Density-matrix bounds for HNCl⁺ as Cl–N–H bends, (10e, 8o)

The model geometry is Cs, with these bond lengths in Å: N–Cl 1.55; N–H 1.05. Angle: H–N–Cl 109°. From there the angle Cl–N–H is set to θ = 90°, 105°, 120°, 135°, 150° and 165°. At each point H is the Coulomb Hamiltonian of 10 electrons in the 8 natural orbitals of a ¹A′ CASSCF/def2-SVP solution, with 7 inner orbitals (6 a′, 1 a″) kept full. This finite model is defined by its integrals in double precision, and its lower bounds say nothing about the continuum.

Orbitals at 105° (Cs labels; main atomic weights):
1 (a′): Cl 3s
2 (a′): mainly s; N 2s 73%, Cl 3p 11%
3 (a′): σ(N–H); N 2p 67%, H 1s 29%
4 (a′): σ(N–Cl); N 2p 54%, Cl 3p 43%
5 (a″): π(N–Cl); Cl 3p 66%, N 2p 33%
6 (a″): π*(N–Cl); N 2p 66%, Cl 3p 33%
7 (a′): σ*(N–Cl); Cl 3p 42%, N 2p 38%
8 (a′): σ*(N–H); H 1s 58%, N 2p 22%, non-valence 10%

E(θ) is H's lowest singlet eigenvalue, in millihartree (mEh) from −513.852 hartree. The correlation energy will mean its depth below the restricted Hartree–Fock solution of H that is reached from Φ, the closed-shell determinant of these orbitals with most weight in that state. How do the lower bounds hold up along this path, and do MP2 or coupled cluster fall below them?

Energy bounds are rounded outwards (lower ones down, upper ones up), and MP2, CCSD and CCSD(T) energies towards E. The bounds' gaps, and the percentages that follow, come from the printed numbers.

⟨H⟩ is linear in the one- and two-electron density matrices (the moments), so its minimum under conditions that every state obeys is a lower bound, here certified in interval arithmetic. The minimizing moments are called the optimum. With annihilators a, occupations n = a†a and their total N, ⟨B†B⟩ ≥ 0 for any linear combination B of monomials aa (D), a†a† (Q) or a†a (G). For aaa (T1) or a†aa (T2), the three-electron terms cancel in ⟨B†B + BB†⟩ ≥ 0. The moments are spin-invariant, and obey the sum rules ⟨X(N − 10)⟩ = ⟨XS_z⟩ = 0 for X = 1 or a†a.

Full CI gives the trial state Ψ (¹A′), which is numerically exact, so the gaps below are the lower bounds' own slack.
θ | natural occupations | weight of Φ | correlation energy | E ≤
90° | 2.00 1.99 1.97 1.96 1.91 0.10 0.04 0.03 | 0.92 | 118 | −104.987
105° | 2.00 1.99 1.98 1.96 1.91 0.10 0.04 0.02 | 0.92 | 115 | −118.624
120° | 2.00 1.99 1.98 1.96 1.91 0.10 0.04 0.02 | 0.92 | 112 | −114.707
135° | 2.00 1.99 1.98 1.96 1.91 0.10 0.04 0.02 | 0.92 | 109 | −99.113
150° | 2.00 1.99 1.97 1.96 1.92 0.10 0.04 0.02 | 0.92 | 106 | −77.705
165° | 2.00 1.99 1.97 1.96 1.92 0.11 0.04 0.02 | 0.92 | 102 | −57.757

Lower bounds, with each gap as a share of the correlation energy:
θ | DQ | DQG | DQG+T1 | DQG+T1+T2
90° | −585 (407%) | −116.87 (10%) | −111.71 (5.7%) | −105.614 (0.53%)
105° | −568 (391%) | −130.87 (11%) | −125.46 (5.9%) | −119.228 (0.53%)
120° | −547 (386%) | −127.49 (11%) | −121.77 (6.3%) | −115.305 (0.53%)
135° | −521 (387%) | −112.54 (12%) | −106.40 (6.7%) | −99.718 (0.56%)
150° | −493 (392%) | −91.72 (13%) | −85.14 (7.0%) | −78.311 (0.57%)
165° | −471 (405%) | −71.79 (14%) | −65.08 (7.2%) | −58.332 (0.56%)
mean seconds | 0.2 | 0.3 | 0.7 | 5.5

Next is the DQG optimum, uncertified. An eigenvalue is the least value of a condition's mean square over B with coefficients of norm 1 (– if above −10⁻⁵).
θ | DQG gap | largest difference from Ψ's occupations | T1 eigenvalue | T2 eigenvalue | gap closed by T1
90° | 11.883 | 0.023 | −0.0063 | −0.0095 | 43%
105° | 12.246 | 0.025 | −0.0063 | −0.0090 | 44%
120° | 12.783 | 0.027 | −0.0064 | −0.0091 | 45%
135° | 13.427 | 0.029 | −0.0065 | −0.0097 | 46%
150° | 14.015 | 0.029 | −0.0070 | −0.011 | 47%
165° | 14.033 | 0.027 | −0.0069 | −0.012 | 48%

At 105°, Ψ has the leading weights |22222000⟩ 0.919, |22220200⟩ 0.030, |22211110⟩ 0.018 (digits are occupations of that point's natural orbitals, in order). The DQG optimum violates T1, for example on orbitals 3 [σ(N–H)], 4 [σ(N–Cl)], 7 [σ*(N–Cl)] and 8 [σ*(N–H)]. Take B₁ = a₇↑a₃↓a₃↑ and B₂ = a₈↓a₄↑a₃↑ (braces are anticommutators).
rounded mean of | Ψ | DQG
{B₁†, B₁} = n₃↑n₃↓n₇↑ + (1−n₃↑)(1−n₃↓)(1−n₇↑) = 1 − n₃↑ − n₃↓ − n₇↑ + n₃↑n₃↓ + n₃↑n₇↑ + n₃↓n₇↑ | 0.0277 | 0.0305
{B₂†, B₂} = n₃↑n₄↑n₈↓ + (1−n₃↑)(1−n₄↑)(1−n₈↓) | 0.0025 | −0.0001
{B₁†, B₂} = [n₃↑ + (1−n₃↑)]a†₃↓a†₇↑a₈↓a₄↑ = a†₃↓a†₇↑a₈↓a₄↑ | −0.0062 | −0.0063
The last column's −0.0001 for B₂ is already impossible, and the cross term makes it worse. For B = B₁ + 4B₂, ⟨B†B + BB†⟩ = 0.0305 − 16×0.0001 − 8×0.0063 = −0.0215, against 0.0181 in Ψ. Alone, this 2×2 block gives E ≥ −130.83, closing 0.3% of the gap.

That optimum also violates T2, for example on orbitals 4 [σ(N–Cl)], 6 [π*(N–Cl)] and 7 [σ*(N–Cl)]. For B = a†₆↓a₇↑a₄↑, {B†, B} = n₄↑(1−n₆↓)n₇↑ + (1−n₄↑)n₆↓(1−n₇↑) = n₆↓ − n₄↑n₆↓ + n₄↑n₇↑ − n₆↓n₇↑ has the mean 0.0033 in Ψ, but −0.0018 in that optimum. Alone, this inequality gives E ≥ −130.84, closing 0.2% of the gap.

At 165°, where the DQG gap is largest in mEh, Ψ has the leading weights |22222000⟩ 0.918, |22220200⟩ 0.028, |22211110⟩ 0.011. The DQG optimum violates T2, for example on orbitals 2 [σ(N–H)] and 3 [σ(N–Cl, N–H)]. For B = a†₂↓a₃↑a₂↑, {B†, B} = n₂↑(1−n₂↓)n₃↑ + (1−n₂↑)n₂↓(1−n₃↑) = n₂↓ − n₂↑n₂↓ + n₂↑n₃↑ − n₂↓n₃↑ has the mean 0.0013 in Ψ, but −0.0013 in that optimum. Alone, this inequality gives E ≥ −71.60, closing 1.4% of the gap.

That optimum also violates T1, for example on orbitals 2 [σ(N–H)], 3 [σ(N–Cl, N–H)] and 8 [σ*(N–H)]. For B = a₈↑a₃↑a₂↑, {B†, B} = n₂↑n₃↑n₈↑ + (1−n₂↑)(1−n₃↑)(1−n₈↑) = 1 − n₂↑ − n₃↑ − n₈↑ + n₂↑n₃↑ + n₂↑n₈↑ + n₃↑n₈↑ has the mean 0.0010 in Ψ, but −0.0015 in that optimum. Alone, this inequality gives E ≥ −71.66, closing 0.9% of the gap.

MP2, CCSD (iterated from the CISD amplitudes) and CCSD(T) are floating-point values for the same H, on the restricted Hartree–Fock solution that Φ relaxes to.
θ | HOMO–LUMO gap (hartree) | MP2 | CCSD | CCSD(T)
90° | 0.59 | −85.5 | −100.8 | −104.19
105° | 0.59 | −97.9 | −114.7 | −117.85
120° | 0.57 | −93.1 | −110.9 | −113.94
135° | 0.55 | −76.8 | −95.4 | −98.35
150° | 0.52 | −55.2 | −74.1 | −76.94
165° | 0.50 | −36.2 | −54.2 | −57.01
All the values shown lie above the upper bounds, and so above E.

One point's lower bound and another's upper bound enclose E(165°) − E(105°), which the trial energies put at 60.867.
conditions | at least | at most | width over that
DQG | −71.79 − (−118.624) = 46.834 | −57.757 − (−130.87) = 73.113 | 43%
DQG+T1 | −65.08 − (−118.624) = 53.544 | −57.757 − (−125.46) = 67.703 | 23%
DQG+T1+T2 | −58.332 − (−118.624) = 60.292 | −57.757 − (−119.228) = 61.471 | 1.9%
DQG+T1+T2 proves that 105° is the lowest of these points in this orbital space, whereas DQG+T1 cannot rule out 120°.